Local energies of the spin-1 XXZ chain with rhombic anisotropy

Each site n ∈ ℤ has a spin Sₙ of length 1 (ħ = 1), and

H = Σₙ [SˣₙSˣₙ₊₁ + SʸₙSʸₙ₊₁ + 0.5 SᶻₙSᶻₙ₊₁ − 0.5 [(Sˣₙ)² − (Sʸₙ)²]].

Bound the ground-state energy per site, e, by Barta's inequality with Jastrow functions.

Bounds are rounded outwards (lower ones down, upper ones and ⟨H⟩ up), but a fraction's decimal after ≈ is rounded to the nearest. Gaps come from the printed bounds.

Turning S₁, S₃, … by π about z leaves no positive off-diagonal element. The ground state is then nonnegative, so for any ψ > 0, e is an average of the local energy Hψ/ψ per site over configurations, and at least its minimum. For spins of length s and z component m, put ψ = φ Π √binomial(2s, s + m). A step from m to m ± 1 then contributes s ∓ m in place of a square root. In patterns, +, 0 and − are m = 1, 0 and −1.

For φ = 1 the local energy is 0 on the repeated pattern +, −1 on 0, −1.25 on +0, −3 on +−, −2 on ++− and −2.125 on +0+−, and a search of all patterns finds nothing lower than −3.

For φ = Πₙ u^((Sᶻₙ)²), lowering Sᶻₙ and raising Sᶻₙ₊₁ multiplies φ by u^(−2Sᶻₙ + 2Sᶻₙ₊₁ + 2); lowering Sᶻₙ twice, by 1 (with the values before the move).

pattern | local energy | at u = 7/5
+ | 0 | 0.0000
0 | −u² | −1.9600
+0 | −1.25 | −1.2500
+− | −1 − 2u⁻² | −2.0204
+0+− | −1.125 − u⁻² | −1.6352

Each piece of the local energy depends on at most two consecutive spins, so a configuration is a path through overlapping words, and the lowest is a cycle. The table shows a few, including the lowest from a search of them all, the pattern +−, so e ≥ −99/49 ≈ −2.0204. In units of 1/2450, the pieces that depend on a word's last spin and on none later add up to 0 on ++, −2450 on +0, −4950 on +−, −3675 on 0+, −4802 on 00, −3675 on 0−, −4950 on −+, −2450 on −0, 0 on −−. Each is at least −4950.

For φ = Πₙ u^((Sᶻₙ)²) v^(SᶻₙSᶻₙ₊₁), lowering Sᶻₙ and raising Sᶻₙ₊₁ multiplies φ by u^(−2Sᶻₙ + 2Sᶻₙ₊₁ + 2) v^(−Sᶻₙ₋₁ + Sᶻₙ − Sᶻₙ₊₁ + Sᶻₙ₊₂ − 1); lowering Sᶻₙ twice, by v^(−2Sᶻₙ₋₁ − 2Sᶻₙ₊₁).

pattern | local energy | at u = 10/9, v = 4/5
+ | 0.5 − 0.5v⁻⁴ | −0.7207
0 | −u²v⁻¹ | −1.5432
+0 | −0.25 − v | −1.0500
+− | −0.5 − 2u⁻²v³ − 0.5v⁴ | −1.5342
++−− | −0.5 − u⁻²v⁻¹ | −1.5125

With words of four spins, the search finds no cycle below the pattern 0, so e ≥ −125/81 ≈ −1.5432.

A matrix-product state of bond dimension 32 gives e ≤ −1.388. Each row below optimizes one factor for every product of z components of its type and of even degree. The factors printed above were simplified, so a row of the same type can do better. A gap is the distance to −1.388 as a fraction of |e| ≈ 1.388.

products | factors | e ≥ | gap | some lowest patterns | ⟨H⟩ in ψ | time
one site | 1 | −2.00001 | 44% | 0, +− | −1.222 | 0.01 s
pairs, distance ≤ 1 | 2 | −1.531 | 10% | 0, +−, ++−− | −1.373 | 0.01 s
pairs, distance ≤ 2 | 3 | −1.513 | 9.0% | 0, +−, ++−− | −1.3796 | 0.01 s
pairs, distance ≤ 3 | 4 | −1.484 | 6.9% | +, 0, +− | −1.3817 | 0.03 s
pairs, distance ≤ 4 | 5 | −1.484 | 6.9% | +, 0, +− | not computed | 0.2 s
degree ≤ 4, distance ≤ 2 | 8 | −1.456 | 4.9% | 0, +−, ++−− | −1.3836 | 0.03 s
degree ≤ 4, distance ≤ 3 | 17 | −1.420 | 2.3% | +, +−, +000− | −1.38780 | 0.1 s

So local energies and that state give −1.420 ≤ e ≤ −1.388. The lower bound comes from the optimized factors of the row “degree ≤ 4, distance ≤ 3”, by a separate certificate that is not printed. For comparison, locally translation-invariant density matrices on four spins give e ≥ −1.416 (0.05 s). Altogether, with those density matrices, −1.416 ≤ e ≤ −1.388.